Spectral gap of a quantum graph with eleven vertices and 19 wires

The wires are AB, AD, BF, CD, CE, DF, EF, FG, FI, GH, HJ, HK of length 1; AI, BC, BJ, CI, DG, EJ, IJ of length 3. The Hamiltonian is −d²/dx², with ψ continuous and outgoing slopes that add up to zero at each vertex, so λ₁ = 0. Bound the gap λ₂. How far does it fall when a wire is cut at its midpoint?

Bounds are rounded outwards (lower ones down, upper ones up). Percentages and ratios come from the printed bounds.

Cutting HK disconnects the graph, so rearrangement compares it only with an interval of the same length 33 (Nicaise): λ₂ ≥ π²/1089 ≥ 0.00906.

From above, take ψ linear on each wire, with A = −5, B = −3, C = −5, D = −4, E = −1, F = −2, G = 4, H = 10, I = −3, J = 9, K = 12.

wire | ℓ | ∫ψ′² | ∫ψ | ∫ψ²
AB | 1 | 4 | −4 | 49/3
AD | 1 | 1 | −9/2 | 61/3
AI | 3 | 4/3 | −12 | 49
BC | 3 | 4/3 | −12 | 49
BF | 1 | 1 | −5/2 | 19/3
BJ | 3 | 48 | 9 | 63
CD | 1 | 1 | −9/2 | 61/3
CE | 1 | 16 | −3 | 31/3
CI | 3 | 4/3 | −12 | 49
DF | 1 | 4 | −3 | 28/3
DG | 3 | 64/3 | 0 | 16
EF | 1 | 1 | −3/2 | 7/3
EJ | 3 | 100/3 | 12 | 73
FG | 1 | 36 | 1 | 4
FI | 1 | 1 | −5/2 | 19/3
GH | 1 | 36 | 7 | 52
HJ | 1 | 1 | 19/2 | 271/3
HK | 1 | 4 | 11 | 364/3
IJ | 3 | 48 | 9 | 63
all | 33 | 782/3 | −3 | 2164/3

With its mean removed, λ₂ ≤ (782/3)/(2164/3 − (−3)²/33) = 8602/23795 ≤ 0.3616.

On all such functions, ∫ψ′² − 0.36∫ψ² has the diagonal (1.733, 1.707, 1.707, 2.613, 1.733, 4.4, 1.733, 2.64, 0.8, 0.8, 0.88) and the off-diagonals −1.06 for ℓ = 1 and −0.5133 for ℓ = 3. Of its pivots 1.73, 1.06, 1.46, 0.272, −2.71, 18.7, 1.97, 2.07, 1.57, 0.584, 0.0015, one is negative, so these functions' gap exceeds 0.36. The rest of a general ψ vanishes at the vertices, adds its energy without a cross term, and costs at least π²/9. By Cauchy–Schwarz, 1/λ₂ ≤ 1/0.36 + 9/π², so λ₂ ≥ 0.2710. Dividing the wires into equal elements, the same two arguments give:

length | nodes | lower | upper | width/upper | time
1 | 25 | 0.315 | 0.326 | 3.4% | 1 ms
1/2 | 58 | 0.3165 | 0.3192 | 0.85% | 3 ms
1/4 | 124 | 0.31692 | 0.31757 | 0.20% | 9 ms
1/8 | 256 | 0.31701 | 0.31718 | 0.054% | 50 ms

On a wire of length ℓ, a solution of energy k² is fixed by its end values, which allows an exact count. The number of levels below k² is Σ⌊kℓ/π⌋ plus the number of negative Gaussian pivots of the vertex matrix with diagonal Σ cot kℓ and off-diagonals −1/sin kℓ.

Here every kℓ is below π, so only the pivots count.

k | pivots, A to K | count
0.56306 | 3.05, 1.78, 2.36, 0.038, −103, 24.2, 3.39, 3.72, 2.61, 0.882, 4.9×10⁻⁵ | 1
0.56307 | 3.05, 1.78, 2.36, 0.038, −104, 24.2, 3.39, 3.72, 2.61, 0.882, −9.7×10⁻⁵ | 2

The count alone gives 0.317036 ≤ λ₂ ≤ 0.317048, and its lower bound is 35 times the first one.

A cut only removes a constraint, so it cannot raise λ₂. The same count is repeated for each wire that lies on a loop.

cut | trial ψ at its vertices | new λ₂ ≥ | new λ₂ ≤ | change of midpoint
BJ | −3, 9 | 0.21035 | 0.21036 | −34%
IJ | −3, 9 | 0.20529 | 0.20530 | −35%
EJ | −1, 9 | 0.22201 | 0.22202 | −30%
DG | −4, 4 | 0.26220 | 0.26221 | −17%
FG | −2, 4 | 0.21307 | 0.21308 | −33%
GH | 4, 10 | 0.17416 | 0.17417 | −45%
CE | −5, −1 | 0.25647 | 0.25648 | −19%
AB | −5, −3 | 0.28299 | 0.28300 | −11%
AI | −5, −3 | 0.29895 | 0.29896 | −5.7%
BC | −3, −5 | 0.30651 | 0.30652 | −3.3%
CI | −5, −3 | 0.29589 | 0.29590 | −6.7%
DF | −4, −2 | 0.30243 | 0.30245 | −4.6%
AD | −5, −4 | 0.30280 | 0.30281 | −4.5%
BF | −3, −2 | 0.30705 | 0.30706 | −3.2%
CD | −5, −4 | 0.30239 | 0.30240 | −4.6%
EF | −1, −2 | 0.31262 | 0.31263 | −1.4%
FI | −2, −3 | 0.25687 | 0.25688 | −19%
HJ | 10, 9 | 0.19593 | 0.19594 | −38%

Among these, the largest fall is 45%, for GH.